Building the Kantorovich potential of three electrons on 13 sites of a triangular lattice

A finite lattice model has three electrons, at most one per site. Along two unit vectors at 60°, the sites are A (3,0), B (0,1), C (1,1), D (2,1), E (0,2), F (1,2), G (2,2), H (3,2), J (1,3), K (2,3), L (0,4), M (1,4), P (0,5):

       A
  B C D
   E F G H
      J K
     L M
      P

The Coulomb pair energy 100/r is rounded to w = 100, 58, 50, 38, 33, 29, 28, 25, 23 at squared distances r² = 1, 3, 4, 7, 9, 12, 13, 16, 19. The mean occupations are ρ = A 0.1, B 0.1, C 0.2, D 0.3, E 0.2, F 0.4, G 0.4, H 0.2, J 0.4, K 0.2, L 0.2, M 0.2, P 0.1. A plan is a mixture of configurations (lists of occupied sites) with these means, and V is the least mean repulsion of any plan. No quantum state with these occupations has less.

The pair energies are
   B   C   D   E   F   G   H   J   K   L   M   P
A 38  58 100  38  50  58  50  38  38  28  29  23
B    100  50 100  58  38  28  38  29  33  28  25
C        100 100 100  58  38  50  38  38  33  28
D             58 100 100  58  58  50  38  38  29
E                100  50  33  58  38  50  38  33
F                    100  50 100  58  58  50  38
G                        100 100 100  50  58  38
H                             58 100  38  50  33
J                                100 100 100  58
K                                     58 100  50
L                                        100 100
M                                            100

Given any potential u on the sites, call a configuration's repulsion minus its sum of u its net energy. If c is the lowest of the 286 net energies, averaging gives V ≥ c + Σ u_i ρ_i. Start from the Hartree potential Σ_{j≠i} w_ij ρ_j, rounded: u = A 143, B 139, C 181, D 190, E 170, F 208, G 207, H 164, J 204, K 197, L 168, M 175, P 136. The lowest is CGM, with c = 149 − 181 − 207 − 175 = −414, so V ≥ −414 + 557.4 = 143.4.

If every lowest configuration has at most k electrons in a set S, but ρ(S) > k, raising u on S by δ gains δ(ρ(S) − k), until a fuller configuration ties. Each step scans many sets for an S with a large gain. It lists the configurations that are lowest, then one that ties with them soonest and its present net energy.
1. S = ABDFGHJP has ρ = 2 but gets 1 from CGM. CHJ has 2 there, at 146 − 181 − 164 − 204 = −403, so δ = 11. Now u = (154, 150, 181, 201, 170, 219, 218, 175, 215, 197, 168, 175, 147), c = −425, V ≥ 154.4.
2. S = EFGJ has ρ = 1.4 but gets 1 from CGM, CHJ. EGM has 2 there, at 146 − 170 − 218 − 175 = −417, so δ = 8. Now u = (154, 150, 181, 201, 178, 227, 226, 175, 223, 197, 168, 175, 147), c = −433, V ≥ 157.6.
3. S = DFGJL has ρ = 1.7 but gets 1 from CGM, CHJ, EGM. CGL has 2 there, at 146 − 181 − 226 − 168 = −429, so δ = 4. Now u = (154, 150, 181, 205, 178, 231, 230, 175, 227, 197, 172, 175, 147), c = −437, V ≥ 160.4.
4. S = DFGH has ρ = 1.3 but gets 1 from CGL, CGM, CHJ, EGM. DHJ has 2 there, at 174 − 205 − 175 − 227 = −433, so δ = 4. Now u = (154, 150, 181, 209, 178, 235, 234, 179, 227, 197, 172, 175, 147), c = −441, V ≥ 161.6.
5. S = BEFJKLP has ρ = 1.6 but gets at most 1 from CGL, CGM, CHJ, DHJ, EGM. AFK has 2 there, at 146 − 154 − 235 − 197 = −440, so δ = 1. Now u = (154, 151, 181, 209, 179, 236, 234, 179, 228, 198, 173, 175, 148), c = −442, V ≥ 162.2.
6. S = DFGJKLM has ρ = 2.1 but gets at most 2 from AFK, BDJ, CGL, CHJ, DEJ, DHJ, EGM, FGP, FHL, FHP. FGM has 3 there, at 208 − 236 − 234 − 175 = −437, so δ = 5. Now u = (154, 151, 181, 214, 179, 241, 239, 179, 233, 203, 178, 180, 148), c = −452, V ≥ 162.7.
7. S = JKLMP has ρ = 1.1 but gets 1 from AFK, BDJ, CGL, DEJ, DHJ, EGM, FGM, FGP, FHL. DJP has 2 there, at 145 − 214 − 233 − 148 = −450, so δ = 2. Now u = (154, 151, 181, 214, 179, 241, 239, 179, 235, 205, 180, 182, 150), c = −454, V ≥ 162.9.
8. S = BCEFGHJK has ρ = 2.1 but gets at most 2 from AFK, BDJ, CGL, DEJ, DHJ, DJP, EGM, FGM, FGP, FHL. BFK has 3 there, at 145 − 151 − 241 − 205 = −452, so δ = 2. Now u = (154, 153, 183, 214, 181, 243, 241, 181, 237, 207, 180, 182, 150), c = −458, V ≥ 163.1.
9. S = JKLMP has ρ = 1.1 but gets 1 from AFK, BDJ, BFK, CGL, DEJ, DHJ, EGM, FGM, FGP, FHL. DJP has 2 there, at 145 − 214 − 237 − 150 = −456, so δ = 2. Now u = (154, 153, 183, 214, 181, 243, 241, 181, 239, 209, 182, 184, 152), c = −460, V ≥ 163.3.

No set is short now, yet the lowest configurations still can't be mixed into ρ. Maximizing over all potentials at once, a linear program, gives u = (154, 153, 183, 211, 181, 243, 241, 181, 242, 209, 182, 184, 152), c = −460 and V ≥ 163.6. Its lowest configurations do yield a plan, which attains that bound:
probability | configuration | repulsion | sum of u
0.1 | AFK | 50 + 38 + 58 = 146 | 606
0.1 | BDJ | 50 + 38 + 58 = 146 | 606
0.1 | CGL | 58 + 38 + 50 = 146 | 606
0.1 | CHJ | 38 + 50 + 58 = 146 | 606
0.1 | DEJ | 58 + 58 + 58 = 174 | 634
0.1 | DHJ | 58 + 58 + 58 = 174 | 634
0.1 | EGM | 50 + 38 + 58 = 146 | 606
0.1 | FGM | 100 + 50 + 58 = 208 | 668
0.1 | FGP | 100 + 38 + 38 = 176 | 636
0.1 | FKL | 58 + 58 + 58 = 174 | 634
Hence V = 0.1·146 + 0.1·146 + 0.1·146 + 0.1·146 + 0.1·174 + 0.1·174 + 0.1·146 + 0.1·208 + 0.1·176 + 0.1·174 = 163.6, which is 114.65 below the mean field, Σ_{i<j} w_ij ρ_i ρ_j = 278.25. Relative to that 114.65, the gap was 18% initially, 5.2% after step 2, 1.2% after step 5, 0.61% after step 7 and 0.26% after step 9.